Temple's bound by hand for the lowest S level of charges −1, −1, +3 with masses 8, 1, 32

Particles 1, 2 and 3 have charges −1, −1, +3 and masses 8, 1, 32, and move in continuous space. With ħ = 1,
H = p₁²/16 + p₂²/2 + p₃²/64 − 3/r₁ − 3/r₂ + 1/r₁₂,
where r₁ and r₂ are measured from particle 3 and p₃ = −p₁ − p₂.
The S sector has L = 0 and even parity. Its continuum starts at E∞ = −28.8, the 1s energy of the pair (1, 3), whose reduced mass is 6.4. Enclose its lowest level E₁ with a single exponential, relative to the binding energy B = E∞ − E₁.

Bounds are rounded outwards (lower ones down, upper ones up). Gaps and the final percentages come from the printed numbers.

Removing the recoil. Particle 3's kinetic energy and a share of particle 1's attraction form a hydrogenic problem, so p₃²/64 − 0.6/r₁ ≥ −32 × 0.6²/2. That leaves an atom with a fixed centre:
H ≥ H′ = p₁²/16 + p₂²/2 − 2.4/r₁ − 3/r₂ + 1/r₁₂ − 5.76

The next level. Removing the positive term 1/r₁₂ lowers the first levels to −33.3 (1s1s), −29.925 (1s2s) and −29.3 (1s3s). On 1s1s and 1s2s, r₁₂ has the matrix D ≈ [0.5079, −0.1846; −0.1846, 2.002], and by Cauchy–Schwarz 1/r₁₂ is at least the operator that is D⁻¹ on them and 0 elsewhere (Bazley's projection). Adding D⁻¹ to their energies gives [−31.263, 0.188; 0.188, −29.408], with eigenvalues −31.282 and −29.389. 1s3s and the higher states stay put, so, rounding down, E₂ ≥ −29.39. With no level in between, (H − E₁)(H + 29.39) ≥ 0, which is Temple's E₁ ≥ ⟨H⟩ − σ²/(−29.39 − ⟨H⟩) for a state with ⟨H⟩ < −29.39 and variance σ².

An uncorrelated function. Take φ = exp(−19.2r₁ − 1.8r₂), with θᵢ the angle at particle i:
Hφ/φ ≈ −30.4706 − 1.14375/r₂ + 1/r₁₂ − 1.08 cos θ₃.
Here ⟨1/r₂⟩ = 1.8, ⟨1/r₁₂⟩ ≈ 1.7747 and ⟨cos θ₃⟩ = 0, so ⟨H⟩ ≈ −30.4706 − 2.0588 + 1.7747 = −30.7547, which rounds up to −30.754. Also ⟨1/r₁₂²⟩ ≈ 6.0997, ⟨1/r₂²⟩ = 6.48, ⟨1/(r₂r₁₂)⟩ ≈ 5.6707, ⟨cos² θ₃⟩ = 1/3 and ⟨cos θ₃/r₁₂⟩ ≈ 0.12897. The covariances of 1/r₂, 1/r₁₂ and cos θ₃ are
[3.2400, 2.4762, 0; 2.4762, 2.9501, 0.12897; 0, 0.12897, 0.33333].
Weighted by the coefficients in Hφ/φ, the diagonal gives 4.2385 + 2.9501 + 0.3888 and the cross terms −5.9429, so σ² ≈ 1.6345. Subtracting 1.6345/1.364 gives −31.953 ≤ E₁ ≤ −30.754.

A correlated function. Take φ = exp(−19.2r₁ − 2r₂ + 0.1r₁₂):
Hφ/φ ≈ −30.86813 − 0.9375/r₂ + 0.8875/r₁₂ + 0.24 cos θ₁ + 0.2 cos θ₂ − 1.2 cos θ₃.
Here ⟨1/r₂⟩ ≈ 1.90155, ⟨1/r₁₂⟩ ≈ 1.86901, ⟨cos θ₁⟩ ≈ 0.102553, ⟨cos θ₂⟩ ≈ 0.984507 and ⟨cos θ₃⟩ ≈ −0.00512764, so ⟨H⟩ ≈ −30.86813 − 1.78270 + 1.65875 + 0.02461 + 0.19690 + 0.00615 = −30.76442, which rounds up to −30.764. The covariances of 1/r₂, 1/r₁₂, cos θ₁, cos θ₂ and cos θ₃ are
[3.62926, 2.71950, 0.141641, −0.0668721, 3.48292e-4; 2.71950, 3.24539, −0.00645360, −0.0619545, 0.141641; 0.141641, −0.00645360, 0.330789, −0.00322680, −0.324035; −0.0668721, −0.0619545, −0.00322680, 0.00391840, −0.00348292; 3.48292e-4, 0.141641, −0.324035, −0.00348292, 0.333201].
Weighted by the coefficients in Hφ/φ, the diagonal gives 3.18978 + 2.55625 + 0.01905 + 0.00016 + 0.47981 and the cross terms −4.70173, so σ² ≈ 1.5433. Subtracting 1.5433/1.374 gives −31.888 ≤ E₁ ≤ −30.764.

For scale, a separate calculation with 111 Hylleraas terms gives −30.78133 ≤ E₁ ≤ −30.78111, whose upper end gives B ≈ 1.98. These are several choices of exp(−αr₁ − βr₂ + γr₁₂), some tuned on a coarse grid:
choice | α, β, γ | E₁ ≤ | σ² | E₁ ≥ | gap/B
hydrogenic | 19.2, 32/11, 0 | −30.348 | 7.08 | −37.74 | 3.7
tuned for ⟨H⟩ at γ = 0 | 19.2, 2, 0 | −30.771 | 1.641 | −31.960 | 0.60
tuned for Temple at γ = 0 | 19.2, 1.8, 0 | −30.754 | 1.6345 | −31.953 | 0.61
tuned for ⟨H⟩ | 19.2, 2, 0 | −30.771 | 1.641 | −31.960 | 0.60
tuned for Temple | 19.2, 2, 0.1 | −30.764 | 1.5433 | −31.888 | 0.57
exact cusps | 19.2, 32/11, 8/9 | −30.670 | 4.907 | −34.504 | 1.9

One more term, ψ = (1 + t f) exp(−19.2r₁ − 2r₂ + 0.1r₁₂), with t chosen for the lower bound:
f | t | E₁ ≤ | σ² | E₁ ≥ | gap/B
r₁₂² | −0.084 | −30.767 | 1.445 | −31.817 | 0.53
r₁r₂ cos θ₃ | 0.38 | −30.773 | 1.139 | −31.597 | 0.42
r₂² | 0.74 | −30.419 | 1.158 | −31.545 | 0.57
The table leaves out f = r₁₂, (r₁ − r₂)², r₁r₂, r₁, r₂ and (r₁₂ − r₂), each of which removes under 3% of the lower bound's error. For f = r₂², in Lehmann's form, E₁ ≥ −29.39 + ‖(H + 29.39)ψ‖²/⟨ψ|H + 29.39|ψ⟩ ≈ −29.39 − (3.432 + 3.399t + 1.991t²)/(1.374 + 2.172t + 0.5210t²), which at t = 0.74 is at least −31.545.

Measured from −30.78111, that function's upper bound is 18% of B higher and its lower bound 39% lower, against 130% without repulsion. Bazley's small matrix itself gives E₁ ≥ −31.29, which is 26% lower, and so beats every Temple bound from these one- and two-term functions.